Do 3pσ and 3dσ cross in FHe¹⁰⁺?

An electron in ℝ³ has H = −½Δ − 9/r_A − 2/r_B in atomic units, with A and B fixed R apart. In ξ = (r_A+r_B)/R and η = (r_B−r_A)/R, the level 3pσ has axial angular momentum m = 0, one node in ξ and one node in η, and 3dσ has m = 0, no node in ξ and 2 nodes in η (the names are those of the united atom). Are their energies E(R) ever equal?

Bounds are rounded outwards (lower ones down, upper ones up). The column "apart by at least" and the percentage come from the printed bounds.

3pσ starts from charge 11's 3p as −121/18 − (484/45)R². 2sσ and 3pσ never cross, so at large R they end at −81/8 (n = 2 on A) and −9/2 (n = 3 on A), 3pσ with parabolic numbers n₁ = 1, n₂ = 1. There it is about −9/2 − 2/R.
3dσ starts from charge 11's 3d as −121/18 − 1.537R². 1sσ, 2pσ and 3dσ never cross, so at large R they end at −81/2 (n = 1 on A), −81/8 (n = 2 on A) and −9/2 (n = 3 on A), 3dσ with parabolic numbers n₁ = 0, n₂ = 2. There it is about −9/2 − 2/R − 2/R².
These series put 3pσ lower at small R and 3dσ lower at large R.

With E = −2p²/R², 2r_Ar_B(H−E) is the sum of X = −∂(ξ²−1)∂ + p²(ξ²−1) − 11Rξ on ξ > 1 and Y = −∂(1−η²)∂ + p²(1−η²) − 7Rη on |η| < 1. 3pσ pairs X's second eigenvalue α with Y's second β, and 3dσ the lowest with the third. As α + β grows with p and vanishes at the level, a level is above a trial energy exactly when its α + β > 0 there. On Laguerre and Legendre series, X and Y are diagonal plus a sum of squares. Dropping the squares beyond a cut gives exact floors under α and β, and zeroing the coefficients beyond it gives ceilings.
At R = 0.3 and p = 0.56, 3pσ has α ≤ −2.54 and β ≤ 2.47, so α + β ≤ −0.07; 3dσ has α ≥ −6.17 and β ≥ 6.25, so α + β ≥ 0.08. So 3pσ < −2(0.56/0.3)² < 3dσ.
At R = 0.5 and p = 0.94, 3pσ has α ≥ −2.9 and β ≥ 3.0, so α + β ≥ 0.1; 3dσ has α ≤ −6.85 and β ≤ 6.71, so α + β ≤ −0.14. So 3dσ < −2(0.94/0.5)² < 3pσ.
Hence they cross between 0.3 and 0.5. At 0.5, cuts at N Laguerre and L Legendre terms give:
N | L | 3dσ | 3pσ | apart by at least | time
3 | 4 | [−7.78, −7.19] | [−6.94, −6.86] | 0.25 | 5 ms
3 | 6 | [−7.240, −7.238] | [−6.868, −6.867] | 0.37 | 5 ms

Bisecting [0.3, 0.5], with cuts that enclose each level to 1/30 of their difference before rounding:
R | 3pσ | 3dσ | lower | N, L (each the larger of the two levels')
0.4 | [−7.011, −7.009] | [−7.031, −7.030] | 3dσ | 3, 6
0.35 | [−7.06, −7.05] | [−6.95, −6.94] | 3pσ | 3, 6
0.38 | [−7.033, −7.031] | [−6.996, −6.995] | 3pσ | 3, 6
0.39 | [−7.0214, −7.0213] | [−7.0129, −7.0125] | 3pσ | 4, 6
0.395 | [−7.0159, −7.0157] | [−7.0214, −7.0212] | 3dσ | 4, 7
0.392 | [−7.0192, −7.0191] | [−7.0161, −7.0160] | 3pσ | 4, 7
0.394 | [−7.0170, −7.0169] | [−7.0196, −7.0195] | 3dσ | 4, 7
0.393 | [−7.01805, −7.01804] | [−7.01785, −7.01783] | 3pσ | 5, 7
A crossing lies in [0.393, 0.394], a range of 0.25%. The product RE falls as R grows, by the virial theorem, so the energy there is between 0.394×(−7.017)/0.393 ≥ −7.035 and 0.393×(−7.018)/0.394 ≤ −7.000, using long cuts for 3pσ's floor at 0.394 and its ceiling at 0.393.

There, uncertified, 3pσ has kinetic energy 6.58, ⟨ξ⟩ = 2.57 and ⟨η⟩ = −0.22 in its eigenfunctions of X and Y, and 3dσ has 7.70, 3.22 and −0.14, so the slopes differ by 1.12/0.393 ≈ 2.8. Both have m = 0, yet the non-crossing rule fails, because α is a further conserved quantity: about −2.74 for 3pσ and −6.44 for 3dσ.

Since RE falls, on a stretch [x, y] the difference 3pσ − 3dσ is at least (y × 3pσ's floor at y − x × 3dσ's ceiling at x)/y:
on [0.81, 1], (0.81×8 − 1×6.2)/1 ≥ 0.280;
on [0.7, 0.81], (0.7×7.7 − 0.81×6.4)/0.81 ≥ 0.254;
on [0.629, 0.7], (0.629×7.5 − 0.7×6.6)/0.7 ≥ 0.139;
on [0.58, 0.629], (0.58×7.44 − 0.629×6.66)/0.629 ≥ 0.200;
on [0.544, 0.58], (0.544×7.34 − 0.58×6.74)/0.58 ≥ 0.144;
on [0.517, 0.544], (0.517×7.27 − 0.544×6.8)/0.544 ≥ 0.109;
on [0.5, 0.517], (0.5×7.23 − 0.517×6.85)/0.517 ≥ 0.142.
That excludes a crossing from 0.5 to 1.